Two-electron density-matrix bounds for sulfur difluoride (SF₂), (14e, 9o)

The model geometry is C2v, with these bond lengths in Å: each S–F 1.61. Angle: F1–S–F2 99°. H is the Coulomb Hamiltonian of 14 electrons in the 9 natural orbitals of a ¹A₁ CASSCF/cc-pVDZ solution, with 10 inner orbitals (6 a₁, 1 b₁, 3 b₂) kept full. This finite model is defined by its integrals in double precision, and its lower bounds say nothing about the continuum.

Orbitals (C2v labels; main atomic weights):
1 (b₁): π(S–F); F 2p 91%, S 3p 8%
2 (a₂): nonbonding π; F 2p 100%
3 (b₁): S 3pπ
4 (a₁): nonbonding; F 2p 87%, S 3s 10%
5 (b₂): nonbonding; F 2p 95%
6 (a₁): σ(S–F); F 2p 66%, S 3p 31%
7 (b₂): σ(S–F); F 2p 79%, S 3p 18%
8 (a₁): σ*(S–F); S 3p 49%, F 2p 27%
9 (b₂): σ*(S–F); S 3p 62%, F 2p 21%, non-valence 13%

The determinant Φ with occupations |222222200⟩ lies at −596.3308 hartree. E is H's lowest singlet eigenvalue, in millihartree (mEh) from there, and −E will be called the correlation energy. How closely does each positivity condition bound E, and what does it forbid?

Energy bounds are rounded outwards (lower ones down, upper ones up). The gaps and percentages that follow come from the printed numbers, and are rounded down where marked ≥.

⟨H⟩ is linear in the one- and two-electron density matrices (the moments), so its minimum under conditions that every state obeys is a lower bound, here certified in interval arithmetic. The minimizing moments are called the optimum. With annihilators a, occupations n = a†a and their total N, ⟨B†B⟩ ≥ 0 for any linear combination B of monomials aa (D), a†a† (Q) or a†a (G). For aaa (T1) or a†aa (T2), the three-electron terms cancel in ⟨B†B + BB†⟩ ≥ 0. The moments are spin-invariant, and obey the sum rules ⟨X(N − 14)⟩ = ⟨XS_z⟩ = 0 for X = 1 or a†a. So the 14 electrons form 28 singlet and 63 triplet pairs, and the 4 holes 3 and 3. The 492 distinct moments fill blocks of these sizes.
operators | A₁ | A₂ | B₁ | B₂
D, Q, spin 0 | 16 | 9 | 9 | 11
D, Q, spin 1 | 7 | 9 | 9 | 11
G, spin 0 | 23 | 18 | 18 | 22
G, spin 1 | 23 | 18 | 18 | 22
T1, spin 1/2 | 62 | 58 | 58 | 62
T1, spin 3/2 | 19 | 25 | 21 | 19
T2, spin 1/2 | 189 | 175 | 176 | 189
T2, spin 3/2 | 81 | 83 | 79 | 81

H couples Φ by V = 186 mEh to a function with occupations |222221111⟩ that lies Δ = 1922 above it, so those two alone reach about Δ/2 − √(V² + Δ²/4) = −18. Full CI (151 ¹A₁ functions) gives a state Ψ with the leading weights |222222200⟩ 0.964, |222221111⟩ 0.012, |222222020⟩ 0.0047, |222220220⟩ 0.0043, |222222002⟩ 0.0026, |222220202⟩ 0.0023 and occupations 2.000, 2.000, 1.999, 1.996, 1.995, 1.970, 1.968, 0.040, 0.032. Ψ proves E ≤ −63.4297 and is numerically exact, so a lower bound's gap to that is its own slack. Among cheaper upper bounds, CISD (37 functions) gives −61.2 and CISDT (93 functions) gives −62.73.

In the ladder, Pauli caps each spin orbital at one electron. An eigenvalue is the least value of a condition's mean square over B with coefficients of norm 1, and the last column has those below −10⁻⁵ of the next two conditions, at each optimum.
conditions | E ≥ | gap | gap over −E | seconds | eigenvalues
D | −26862 | 26798.5703 | 42249% | 0.2 | Q −6.0, G −42
D+Pauli | −18764 | 18700.5703 | 29482% | 0.1 | Q −1.0, G −11
DQ | −131.4 | 67.9703 | 107% | 0.2 | G −0.18, T1 −0.077
DG | −84.5 | 21.0703 | 33% | 0.2 | Q −0.063, T1 −0.030
DQG | −64.709 | 1.2793 | 2.0% | 0.3 | T1 −0.00085, T2 −0.0014
DQG+T1 | −64.467 | 1.0373 | 1.6% | 0.8 | T2 −0.00099
DQG+T2 | −63.4694 | 0.0397 | 0.063% | 5.5 | –
DQG+T1+T2 | −63.4694 | 0.0397 | 0.063% | 6.6 | –

D alone lets orbital 7 [σ(S–F)] hold 5.52 electrons, and Pauli closes 30% of the D gap.

The D+Pauli optimum violates Q, for example on orbitals 2 [nonbonding π] and 4 [nonbonding]. For B = a†₂↑a†₄↑, B†B = (1−n₂↑)(1−n₄↑) = 1 − n₂↑ − n₄↑ + n₂↑n₄↑ has the rounded mean 0.000 in Ψ, but −0.982 in that optimum. In all, Q closes 99.6% of the D+Pauli gap. Imposing this inequality alone gains next to nothing. All of Q on these 2 orbitals gains next to nothing.

The DQ optimum violates G, for example on orbitals 4 [nonbonding], 7 [σ(S–F)] and 8, 9 [σ*(S–F)]. Take B₁ = a†₉↑a₄↑, B₂ = a†₉↓a₄↓, B₃ = a†₇↑a₈↑ and B₄ = a†₇↓a₈↓.
rounded mean of | Ψ | DQ
B₁†B₁ = n₄↑(1−n₉↑) = n₄↑ − n₄↑n₉↑ | 0.983 | 0.944
B₂†B₂ = n₄↓(1−n₉↓) = n₄↓ − n₄↓n₉↓ | 0.983 | 0.944
B₃†B₃ = (1−n₇↑)n₈↑ = n₈↑ − n₇↑n₈↑ | 0.010 | 0.023
B₄†B₄ = (1−n₇↓)n₈↓ = n₈↓ − n₇↓n₈↓ | 0.010 | 0.023
B₁†B₂ = a†₄↑a₉↑a†₉↓a₄↓ = −a†₄↑a†₉↓a₉↑a₄↓ | 0.001 | 0.001
B₁†B₃ = a†₄↑a₉↑a†₇↑a₈↑ = −a†₄↑a†₇↑a₉↑a₈↑ | −0.026 | −0.140
B₁†B₄ = a†₄↑a₉↑a†₇↓a₈↓ = −a†₄↑a†₇↓a₉↑a₈↓ | −0.014 | −0.087
B₂†B₃ = a†₄↓a₉↓a†₇↑a₈↑ = −a†₄↓a†₇↑a₉↓a₈↑ | −0.014 | −0.087
B₂†B₄ = a†₄↓a₉↓a†₇↓a₈↓ = −a†₄↓a†₇↓a₉↓a₈↓ | −0.026 | −0.140
B₃†B₄ = a†₈↑a₇↑a†₇↓a₈↓ = −a†₇↓a†₈↑a₈↓a₇↑ | 0.001 | 0.000
For B = B₁ + B₂ + 3B₃ + 3B₄, the last column gives ⟨B†B⟩ = 0.944 + 0.944 + 9×0.023 + 9×0.023 + 2×0.001 − 6×0.140 − 6×0.087 − 6×0.087 − 6×0.140 + 18×0.000 = −0.420, against 1.686 in Ψ. In all, G closes 98% of the DQ gap. Imposing this 4×4 block alone gives E ≥ −128.5, or 4.3% of the gain from G. All of G on these 4 orbitals gives E ≥ −114.4, or 25% of that gain.

The DG optimum violates Q, for example on orbitals 6, 7 [σ(S–F)] and 8, 9 [σ*(S–F)]. Take B₁ = a†₇↑a†₉↑ and B₂ = a†₆↑a†₈↑.
rounded mean of | Ψ | DG
B₁†B₁ = (1−n₇↑)(1−n₉↑) = 1 − n₇↑ − n₉↑ + n₇↑n₉↑ | 0.009 | 0.002
B₂†B₂ = (1−n₆↑)(1−n₈↑) = 1 − n₆↑ − n₈↑ + n₆↑n₈↑ | 0.006 | 0.000
B₁†B₂ = a₉↑a₇↑a†₆↑a†₈↑ = a†₆↑a†₈↑a₉↑a₇↑ | −0.007 | −0.009
In the last column B₂ has a mean square of about zero, which by Cauchy–Schwarz leaves no room for such a cross term. For B = B₁ + B₂, ⟨B†B⟩ = 0.002 + 0.000 − 2×0.009 = −0.016, against 0.001 in Ψ. In all, Q closes 94% of the DG gap. Imposing this 2×2 block alone gives E ≥ −81.45, or 15% of the gain from Q. All of Q on these 4 orbitals gives E ≥ −76.68, or 40% of that gain.

The DQG optimum violates T1, for example on orbitals 4 [nonbonding], 6, 7 [σ(S–F)] and 8, 9 [σ*(S–F)]. Take B₁ = a₇↑a₆↓a₄↑, B₂ = a₇↓a₆↑a₄↑, B₃ = a₉↑a₈↓a₄↑ and B₄ = a₉↓a₈↑a₄↑ (braces are anticommutators).
rounded mean of | Ψ | DQG
{B₁†, B₁} = n₄↑n₆↓n₇↑ + (1−n₄↑)(1−n₆↓)(1−n₇↑) = 1 − n₄↑ − n₆↓ − n₇↑ + n₄↑n₆↓ + n₄↑n₇↑ + n₆↓n₇↑ | 0.97486 | 0.97394
{B₂†, B₂} = n₄↑n₆↑n₇↓ + (1−n₄↑)(1−n₆↑)(1−n₇↓) | 0.97402 | 0.97320
{B₃†, B₃} = n₄↑n₈↓n₉↑ + (1−n₄↑)(1−n₈↓)(1−n₉↑) | 0.00736 | 0.00723
{B₄†, B₄} = n₄↑n₈↑n₉↓ + (1−n₄↑)(1−n₈↑)(1−n₉↓) | 0.00744 | 0.00705
{B₁†, B₂} = [n₄↑ + (1−n₄↑)]a†₆↓a†₇↑a₇↓a₆↑ = a†₆↓a†₇↑a₇↓a₆↑ | −0.00625 | −0.00597
{B₁†, B₃} = [n₄↑ + (1−n₄↑)]a†₆↓a†₇↑a₉↑a₈↓ = a†₆↓a†₇↑a₉↑a₈↓ | −0.05260 | −0.04875
{B₁†, B₄} = [n₄↑ + (1−n₄↑)]a†₆↓a†₇↑a₉↓a₈↑ = a†₆↓a†₇↑a₉↓a₈↑ | 0.05806 | 0.06062
{B₂†, B₃} = [n₄↑ + (1−n₄↑)]a†₆↑a†₇↓a₉↑a₈↓ = a†₆↑a†₇↓a₉↑a₈↓ | 0.05806 | 0.06062
{B₂†, B₄} = [n₄↑ + (1−n₄↑)]a†₆↑a†₇↓a₉↓a₈↑ = a†₆↑a†₇↓a₉↓a₈↑ | −0.05260 | −0.04875
{B₃†, B₄} = [n₄↑ + (1−n₄↑)]a†₈↓a†₉↑a₉↓a₈↑ = a†₈↓a†₉↑a₉↓a₈↑ | −0.00559 | −0.00486
For B = B₁ − B₂ + 8B₃ − 9B₄, the last column gives ⟨B†B + BB†⟩ = 0.97394 + 0.97320 + 64×0.00723 + 81×0.00705 + 2×0.00597 − 16×0.04875 − 18×0.06062 − 16×0.06062 − 18×0.04875 + 144×0.00486 = −0.02589, against 0.07758 in Ψ. In all, T1 closes 19% of the DQG gap. Imposing this 4×4 block alone gives E ≥ −64.699, or 4.1% of the gain from T1. All of T1 on these 5 orbitals gives E ≥ −64.688, or 8.7% of that gain.

The DQG optimum violates T2, for example on orbitals 6, 7 [σ(S–F)] and 8, 9 [σ*(S–F)]. Take B₁ = a†₆↓a₈↑a₇↑, B₂ = a†₇↓a₈↑a₆↑ and B₃ = a†₆↓a₉↑a₆↑.
rounded mean of | Ψ | DQG
{B₁†, B₁} = (1−n₆↓)n₇↑n₈↑ + n₆↓(1−n₇↑)(1−n₈↑) = n₆↓ − n₆↓n₇↑ − n₆↓n₈↑ + n₇↑n₈↑ | 0.00802 | 0.01046
{B₂†, B₂} = n₆↑(1−n₇↓)n₈↑ + (1−n₆↑)n₇↓(1−n₈↑) | 0.00803 | 0.00660
{B₃†, B₃} = n₆↑(1−n₆↓)n₉↑ + (1−n₆↑)n₆↓(1−n₉↑) | 0.00687 | 0.00592
{B₁†, B₂} = −[n₈↑ + (1−n₈↑)]a†₇↑a†₇↓a₆↓a₆↑ = −a†₇↑a†₇↓a₆↓a₆↑ | −0.00706 | −0.00747
{B₁†, B₃} = [(1−n₆↓) + n₆↓]a†₇↑a†₈↑a₉↑a₆↑ = a†₇↑a†₈↑a₉↑a₆↑ | −0.00677 | −0.00746
{B₂†, B₃} = −[n₆↑ + (1−n₆↑)]a†₆↓a†₈↑a₉↑a₇↓ = −a†₆↓a†₈↑a₉↑a₇↓ | 0.00568 | 0.00414
For B = 2B₁ + B₂ + 2B₃, the last column gives ⟨B†B + BB†⟩ = 4×0.01046 + 0.00660 + 4×0.00592 − 4×0.00747 − 8×0.00746 + 4×0.00414 = −0.00088, against 0.00791 in Ψ. In all, T2 closes 97% of the DQG gap. Imposing this 3×3 block alone gives E ≥ −64.705, or 0.3% of the gain from T2. All of T2 on these 4 orbitals gives E ≥ −64.642, or 5.4% of that gain.

The DQG+T1 optimum violates T2, for example on orbitals 3 [S 3pπ] and 5 [nonbonding]. For B = a†₃↓a₅↑a₃↑, {B†, B} = n₃↑(1−n₃↓)n₅↑ + (1−n₃↑)n₃↓(1−n₅↑) = n₃↓ − n₃↑n₃↓ + n₃↑n₅↑ − n₃↓n₅↑ has the mean 0.00001 in Ψ, but −0.00008 in that optimum. In all, T2 closes 96% of the DQG+T1 gap. Imposing this inequality alone gives E ≥ −64.462, or 0.5% of the gain from T2. All of T2 on these 2 orbitals gives E ≥ −64.462, or 0.5% of that gain.

The optima's moments, here and above, are uncertified. In this selection, n with no arrow counts both spins, and S is an orbital's spin.
rounded mean of | Ψ | DQG+T1+T2 | DQG+T1 | DQG | DQ
n₁, n₂ | 2.000 | 2.000 | 2.000 | 2.000 | 2.000
n₃ | 1.999 | 1.999 | 1.999 | 1.999 | 1.999
n₄ | 1.996 | 1.996 | 1.995 | 1.995 | 1.944
n₅ | 1.995 | 1.995 | 1.995 | 1.995 | 1.947
n₆ | 1.970 | 1.970 | 1.969 | 1.969 | 1.958
n₇ | 1.968 | 1.968 | 1.968 | 1.968 | 1.954
n₈ | 0.040 | 0.040 | 0.042 | 0.042 | 0.099
n₉ | 0.032 | 0.032 | 0.033 | 0.033 | 0.100
a†₈↑a†₈↓a₇↓a₇↑ | −0.068 | −0.068 | −0.064 | −0.062 | −0.090
a†₈↑a†₈↓a₆↓a₆↑ | −0.065 | −0.065 | −0.073 | −0.078 | −0.082
a†₉↑a†₉↓a₇↓a₇↑ | −0.051 | −0.051 | −0.057 | −0.061 | −0.062
S₆·S₇ | −0.009 | −0.009 | −0.009 | −0.009 | −0.016
S₈·S₉ | −0.008 | −0.008 | −0.008 | −0.007 | 0.009

So −63.4694 ≤ E ≤ −63.4297. CISD provably holds at least 61.2/64.709 ≥ 94.5% of the correlation energy by DQG, and 61.2/63.4694 ≥ 96.4% by DQG+T1+T2.